Gap at charge neutrality of a Dirac cone in a rectangular superlattice with plane group p2mm

In the infinite plane, H = σ·p + U + mσz with p = −i∇ and

U = −0.3 C₁ + 0.2 C₂
m = 0.5
C₁ = cos y
C₂ = cos x cos y

The coordinates are the phases of the reciprocal basis vectors b₁ and b₂, the second anticlockwise of the first, and energies are in units of ħ|b₁| times the cone's velocity. Reciprocal vectors G = (h, j) have integer entries, and |G|² = h² + 1.5j². Number the bands in order as …, −1, 1, …, continuing from the bare cones. Bound Δ = min E₁(k) − max E₋₁(k).

Bounds, including those on ‖W‖ and |k| below, are rounded outwards (lower ones down, upper ones up). Percentages and bounds on Δ come from the printed numbers.

Term-by-term estimates bound the two entries of W = U + mσz: 0 ≤ 0.5 − 0.3 C₁ + 0.2 C₂ ≤ 1 and −1 ≤ −0.5 − 0.3 C₁ + 0.2 C₂ ≤ 0. So ‖W‖ ≤ 1.

H has no lowest level, so a truncated matrix A gives no bound by itself. In the window |E| < 0.89, and for |k| ≤ 0.791, an omitted wave keeps a margin d = |G| − 0.791 − 1 − 0.89. If every d is positive, the omitted block of H − E has an inverse between ±1/d, even while W is being switched on. So by the Schur complement, with N states kept, bands −1 and 1 lie between levels N/2 and N/2 + 1 of A − R and the same levels of A + R, where R = Σ W|p⟩⟨p|W/d over the omitted states. A bound counts only if it falls inside the window. Where a coarse search puts the edges:

states | least d | E₋₁ at Γ, in A | certified | E₁ at Γ, in A | certified
18 | (√4 − 0.791) − 1.89 ≈ −0.68 | −0.4670 | no bound | 0.4670 | no bound
42 | (√9 − 0.791) − 1.89 ≈ 0.32 | −0.46604 | [−0.46611, −0.46598] | 0.46604 | [0.46598, 0.46611]

In A, E₋₁ is too low with 18 states, and E₁ is too high with 18 states. The lattice's symmetries, with the spin turned to match and time reversed for each reflection, leave 1/4 of the zone, a quadrilateral with corners Γ = (0, 0), X = (1/2, 0), Y = (0, 1/2) and S = (1/2, 1/2).

k | bare cones | E₋₁ | E₁
Γ | 0, 0 | [−0.467, −0.465] | [0.465, 0.467]
X | −0.50, 0.50 | [−0.644, −0.642] | [0.642, 0.644]
Y | −0.61, 0.61 | [−0.680, −0.678] | [0.678, 0.680]
S | −0.79, 0.79 | [−0.776, −0.770] | [0.770, 0.776]

A is affine in k. On a triangle, the top Ritz value of A + R in the centre's states up to band −1 is convex, and so greatest at a corner. Six triangles give E₋₁ ≤ −0.423:

corners | top Ritz value there
Γ, (0, 1/4), (1/4, 1/4) | −0.423, −0.534, −0.568
Γ, (1/4, 0), (1/4, 1/4) | −0.432, −0.505, −0.559
(0, 1/4), Y, (1/4, 1/4) | −0.538, −0.662, −0.566
(1/4, 0), X, (1/4, 1/4) | −0.509, −0.624, −0.555
(1/4, 1/4), Y, S | −0.576, −0.639, −0.740
(1/4, 1/4), X, S | −0.579, −0.581, −0.736

For E₁, add to A − R a large multiple of the projector on the centre's states up to band −1. By its rank, the least eigenvalue is still at most the level that bounds E₁. That is concave, and so least at a corner. Six triangles give E₁ ≥ 0.423:

corners | least eigenvalue there
Γ, (0, 1/4), (1/4, 1/4) | 0.423, 0.534, 0.567
Γ, (1/4, 0), (1/4, 1/4) | 0.432, 0.505, 0.558
(0, 1/4), Y, (1/4, 1/4) | 0.538, 0.662, 0.565
(1/4, 0), X, (1/4, 1/4) | 0.508, 0.623, 0.555
(1/4, 1/4), Y, S | 0.576, 0.638, 0.740
(1/4, 1/4), X, S | 0.579, 0.579, 0.735

Conversely, E₋₁ ≥ −0.46611 at Γ and E₁ ≤ 0.46611 there too, so Δ ≤ 0.93222. The slack is the distance to that, as a share of its size. Now bisect the worst cell repeatedly, each half keeping its parent's bound if that is better.

triangles | max E₋₁ ≤ | min E₁ ≥ | Δ ≥ | slack | time
6 + 6 | −0.423 | 0.423 | 0.846 | 9.2% | 64 ms
24 + 24 | −0.46588 | 0.46588 | 0.93176 | 0.049% | 0.3 s

So 0.93176 ≤ Δ ≤ 0.93222. Discarding the cells whose bounds rule them out puts the maximum within 0.025 of Γ and the minimum within 0.025 of Γ, up to symmetry.